Cutting a C₂₂H₁₄ hydrocarbon with four hexagons and one heptagon into fragments: lower bounds in the Hubbard model

The molecule is C₂₂H₁₄, with the SMILES C1=C2C=C3C=CC=CC3=CC2=CC2=CC=CC3=CC=CC1=C23. Its 22 carbons, numbered in that order, have one π orbital each, and the 26 bonds are 1–2–…–22, 1–21, 2–11, 4–9, 13–22 and 17–22. The Hamiltonian is H = −t Σ hᵢⱼ + U Σ nᵢ↑nᵢ↓, where hᵢⱼ = Σσ (c†ᵢσ cⱼσ + h.c.) hops along a bond. Here t = 1 and U = 4, so energies are in units of t.

We bound E₀, the lowest energy of this finite lattice model with 22 π electrons, using interacting pieces of at most seven atoms.

Bounds are rounded outwards (lower ones down, upper ones up), unless marked “about”. Gaps and percentages come from the printed numbers.

From above, the best determinant found, which breaks spin symmetry with |n↑ − n↓| up to 0.85, gives −11.619 and a matrix-product state of bond dimension 300 gives E₀ ≤ −14.263, with a hopping energy of −24.4. For a lower bound, put xᵢ = nᵢ − 1 and qᵢ = xᵢ²/2. Since Σxᵢ = 0, the on-site terms equal 4Σqᵢ, and any multiple μΣxᵢ can be subtracted. If H is cut into pieces, E₀ is at least the sum of their lowest eigenvalues, each taken over all electron numbers N and spins S (Anderson's bound).

Start with the bonds. Each term is shared equally among those of the 26 pieces that contain it. Here μ = 0. Like pieces share a row.

piece | how many | N, S | energy ≥
−h₁₂ + 2q₁ + (4/3)q₂ | 14 | 2, 0 | −1.3334
−h₂,₁₁ + (4/3)(q₂ + q₁₁) | 5 | 2, 0 | −1.4416
−h₅₆ + 2(q₅ + q₆) | 7 | 2, 0 | −1.2361

So E₀ ≥ −14×1.3334 − 5×1.4416 − 7×1.2361 = −34.5283. The pieces' ground states disagree: ⟨q₂⟩ is 0.154 in {1, 2} but 0.171 in {2, 11} (the symmetry-averaged trial state has 0.128). Moving a little of a term to the piece where it contributes the higher energy raises the sum.

The next table tunes the shares, then adds a free-electron piece that spans the whole graph (its minimum is −Σ|one-electron levels|), and then lets overlapping pieces trade terms Sᵢ·Sⱼ, xᵢxⱼ and longer hops that cancel in the sum. Each entry has its own tuned μ.

pieces | how many | atoms in each | equal | tuned | free piece | trades | gap/hopping energy | seconds
bonds | 26 | 2 | −34.53 | −34.47 | −25.57 | −25.57 | 46% | 2.7
stars (an atom and its neighbours) | 22 | 3–4 | −20.52 | −17.77 | −17.77 | −17.52 | 13% | 3.9
connected triples | 38 | 3 | −22.69 | −20.71 | −20.12 | −20.09 | 24% | 5.7
hexagons and heptagons | 5 | 6–7 | −17.86 | −17.76 | −17.74 | −17.67 | 14% | 38
connected sets of four | 63 | 4 | −22.45 | −17.35 | −17.35 | −16.69 | 9.9% | 47
bonds with all their neighbours | 26 | 4–6 | −19.96 | −16.76 | −16.76 | −16.01 | 7.2% | 68

For the bonds with all their neighbours, the three steps remove 56%, 0% and 13% of the equal shares' gap. The stars end above the hexagons and heptagons, although the latter have up to seven atoms. Without the free piece, the tuned bonds do worse than simply dropping U, which gives about −30.35.

Here is a whole certificate on the hexagons and heptagons, with the shares from the column “tuned” rounded. Here μ = 0. Copies are images under the twofold symmetry of H. A piece's slack is its mean in the symmetry-averaged trial state less its bound.

piece | copies | N, S | energy ≥ | slack
−(h₁₂ + h₁,₂₁ + h₁₁,₁₂ + h₁₂,₁₃) − 0.7h₂,₁₁ − 0.6(h₁₃,₂₂ + h₂₁,₂₂) + 4(q₁ + q₁₂) + 2.2(q₂ + q₁₁) + 1.9(q₁₃ + q₂₁) + 1.6q₂₂ | 1 | 7, 1/2 | −3.945 | 1.021
−(h₂₃ + h₃₄ + h₉,₁₀ + h₁₀,₁₁) − 0.3h₂,₁₁ − 0.4h₄₉ + 1.8(q₂ + q₁₁) + 4(q₃ + q₁₀) + 1.7(q₄ + q₉) | 1 | 6, 0 | −3.496 | 0.928
−(h₄₅ + h₅₆ + h₆₇ + h₇₈ + h₈₉) − 0.6h₄₉ + 2.3(q₄ + q₉) + 4(q₅ + q₆ + q₇ + q₈) | 1 | 6, 0 | −3.692 | 0.584
−(h₁₃,₁₄ + h₁₄,₁₅ + h₁₅,₁₆ + h₁₆,₁₇) − 0.4h₁₃,₂₂ − 0.5h₁₇,₂₂ + 2.1q₁₃ + 4(q₁₄ + q₁₅ + q₁₆) + 2q₁₇ + 1.2q₂₂ | 2 | 6, 0 | −3.316 | 0.484

So E₀ ≥ −3.945 − 3.496 − 3.692 − 2×3.316 = −17.765. The slacks of all copies add up to 3.501, which is this certificate's gap up to rounding, and 29% of that lies in the piece on {1, 2, 11, 12, 13, 21, 22}. The best entry in the table of all the cuts gives −16.01 ≤ E₀ ≤ −14.263.